A one-dimensional complex A₂B with contact forces

The real line holds two bosons A of mass 4 and charge −1 and one particle B of mass 5 and charge 1. H = Σpᵢ²/2mᵢ + Σgᵢⱼδ(xᵢ − xⱼ) over three pairs (ħ = 1), with the charges' products g(AA) = 1 and g(AB) = −1. Is A₂B stable, and where is the bottom E of its spectrum?

Decimal bounds, including those on the margin of stability, are rounded outwards (lower ones down, upper ones up). Percentages come from the printed bounds.

A pair of reduced mass μ has the cusp exp(−κ|x|), with κ = −μg: κ(AA) = −1 × 2 = −2 and κ(AB) = 1 × 20/9 = 20/9. So AB is bound at −½ × 20/9 × 1 = −10/9.

Hall–Post: the internal kinetic energy is the sum of the pairs' relative ones with weights (mᵢ + mⱼ)/13, and each weight divides that pair's energy. Dropping the AA repulsion leaves E ≥ −2 × (10/9)/(9/13) = −260/81 ≥ −3.2099.

Barta: E is at least the least Hψ/ψ of any positive ψ. The product ψ of the three cusps cancels every δ, and decays in each gap at the rate a = Σκ of the pairs spanning it. With vᵢ = −∂ᵢ ln ψ/mᵢ, the two orderings up to reflection have
ordering | a | v | Hψ/ψ = −Σ½mv² | probability
AAB | 2/9, 40/9 | −1/18, −19/18, 8/9 | −1/162 − 361/162 − 160/81 = −341/81 | 1/11
ABA | 2/9, 2/9 | −1/18, 0, 1/18 | −1/162 − 1/162 = −1/81 | 10/11
The least value, in AAB, proves E ≥ −341/81 ≥ −4.2099. The probabilities go as 1/Πa, halved for ABA with no separate mirror image, and averaging gives E ≤ −13/33 ≤ −0.3939.

The v need not be a gradient. Squaring ∂ᵢ + mᵢvᵢ proves E ≥ −max Σ½mv² whenever the separation speeds of two neighbours, before and after their exchange, add up to at least −2g: −2 for AA and 2 for AB. The optimum rounds to this, with v reversed and negated in mirror images.
ordering | v | Σ½mv²
AAB | 0, −0.73, 0.58 | 1.9068
ABA | −0.69, 0, 0.69 | 1.9044
In AAB, for instance, AA has 2 × (−0.73) = −1.46 and AB has 1.31 + 0.69 = 2 with ABA. Hence E ≥ −1.9068.

For an upper bound, let the rate in a gap depend freely on the two groups that it separates: a = 1.4 for A–AB and 3.8 for B–A₂.
ordering | probability | v | Σ½mv² | contacts Σga
AAB | 0.4242 | −0.35, −0.6, 0.76 | 2.409 | 1.4 − 3.8 = −2.4
ABA | 0.5758 | −0.35, 0, 0.35 | 0.4900 | −1.4 − 1.4 = −2.8
The unrounded entries give E ≤ −1.3261, and sums of 3, 8 and 24 such functions, with identical particles told apart and then symmetrized, give −1.4420, −1.4671 and −1.4702 (0.63 s).

Against E ≤ −1.4702, relative gaps are 118% for Hall–Post, 186% for Barta and 30% for the unrounded v, whose bound is −1.9060 (6 ms). Dropping the AA repulsion lowers that to −2.345. Uncertified, the optimum's multipliers (and the trial state) give probability 0.345 (0.500) to ABA and 0.655 (0.500) to AAB, while ⟨δ⟩ is under 0.01 (0.44) for AA and 1.91 (1.69) for AB.

Thresholds are −10/9 for A + AB and 0 for B + A₂. So A₂B is stable, by at least 0.3590 and at most 0.7949, against A + AB.